Nucleation of superconductivity in a film in a stepped magnetic field

The linearized Ginzburg–Landau operator H = −∂²/∂x² + (−i∂/∂y − A(x))² + V(x) acts in the continuum strip, with ψ = 0 at x = 0 and ∂ψ/∂x = 0 at x = 3. The field B = A′ is 1 for 0 < x < 1.5, 0 for 1.5 < x < 2 and 0.5 for 2 < x < 3, and A(0) = 0. V is −0.5 for 0 < x < 1.5 and 0.5 for 1.5 < x < 2, and otherwise 0. Enclose E, the bottom of the spectrum.

Bounds are rounded outwards (lower ones down, upper ones up), and the least values of G and the parabolas' minima are rounded down. Gaps come from the printed numbers.

Here A = x, 1.5 and ½x + 0.5 in turn. For ψ = e^(iky)f(x), the potential for f is (A − k)² + V, with lowest level E(k).

From above, take f = 7x − x² on 0 < x < 3.
x | ∫f² | ∫f′² | ∫Af² | ∫A²f²
0 to 1.5 | 1557/40 | 93/2 | 27297/640 | 225261/4480
1.5 to 2 | 5057/120 | 37/6 | 5057/80 | 15171/160
2 to 3 | 3751/30 | 13/3 | 26479/120 | 164627/420
The best k is ⟨A⟩ ≈ 1.5843, with energy 0.2766 + 2.6059 − 2.5100 + 0.0078 (the last from V), so E ≤ 0.381.

At k = 1.6, for any continuous F, expanding ∫(f′ + Ff)² ≥ 0 bounds E(k) by the least of G = F′ − F² + (A − 1.6)² + V.
x | F | G | least
0 to 0.25 | −2 + 2.24x | 0.3 + 5.76x − 4.0176x² | 0.300
0.25 to 0.5 | −1.7 + 1.04x | 0.21 + 0.336x − 0.0816x² | 0.288
0.5 to 0.75 | −1.66 + 0.96x | 0.2644 − 0.0128x + 0.0784x² | 0.277
0.75 to 1 | −1.66 + 0.96x | 0.2644 − 0.0128x + 0.0784x² | 0.298
1 to 1.25 | −1.62 + 0.92x | 0.3556 − 0.2192x + 0.1536x² | 0.290
1.25 to 1.5 | −1.57 + 0.88x | 0.4751 − 0.4368x + 0.2256x² | 0.281
1.5 to 1.75 | −0.07 − 0.12x | 0.3851 − 0.0168x − 0.0144x² | 0.311
1.75 to 2 | −0.07 − 0.12x | 0.3851 − 0.0168x − 0.0144x² | 0.293
2 to 2.25 | −1.03 + 0.36x | 0.5091 − 0.3584x + 0.1204x² | 0.273
2.25 to 2.5 | −0.94 + 0.32x | 0.6464 − 0.4984x + 0.1476x² | 0.272
2.5 to 2.75 | −0.84 + 0.28x | 0.7844 − 0.6296x + 0.1716x² | 0.282
2.75 to 3 | −0.62 + 0.2x | 1.0256 − 0.852x + 0.21x² | 0.270
The boundary term has the right sign, as F(3) = −0.02 ≤ 0, so E(1.6) ≥ 0.270, against an uncertified estimate of 0.375.

A ranges from 0 to 2, and beyond those k the potential only rises. In between, E(k) − k² is a minimum of functions linear in k, so it's concave and lies above its chords. Fine step potentials bound E(k) at each node:
k | E(k) ≥ | parabola below E back to the last node (rounded) | its minimum
0 | 2.321 | – | –
1.4 | 0.403 | k² − 2.7700k + 2.3210 | 0.402 at 1.39
1.6 | 0.374 | k² − 3.1450k + 2.8460 | 0.373 at 1.57
2 | 0.522 | k² − 3.2300k + 2.9820 | 0.373 at 1.62
The weakest stretch, 1.4 to 1.6, gives E ≥ 0.373.

Finite elements at k = 1.586 give E ≤ 0.374855. Adding nodes where the bound is weakest, with each E(k) bounded to five places:
nodes | weakest k | lower | gap/max abs(B) | seconds
2 | 1.45 | 0.22 | 0.15 | 0.06
4 | 1.57 | 0.37421 | 6.5e-4 | 0.09
7 | 1.58 | 0.374809 | 4.6e-5 | 0.1
With 7 nodes, the parabolas stay above the unrounded upper bound outside [1.56, 1.6], so any minimizing k lies there.

At k = 1.586, ⟨x⟩ ≈ 2.10, ⟨(A − k)²⟩ ≈ 0.0906 and E″ ≈ 1.7, and the regions hold 0.1896, 0.2036 and 0.6068 of the state (uncertified). The commutator bound H ≥ B + V ≥ 0.5 is false here, as it omits a boundary term.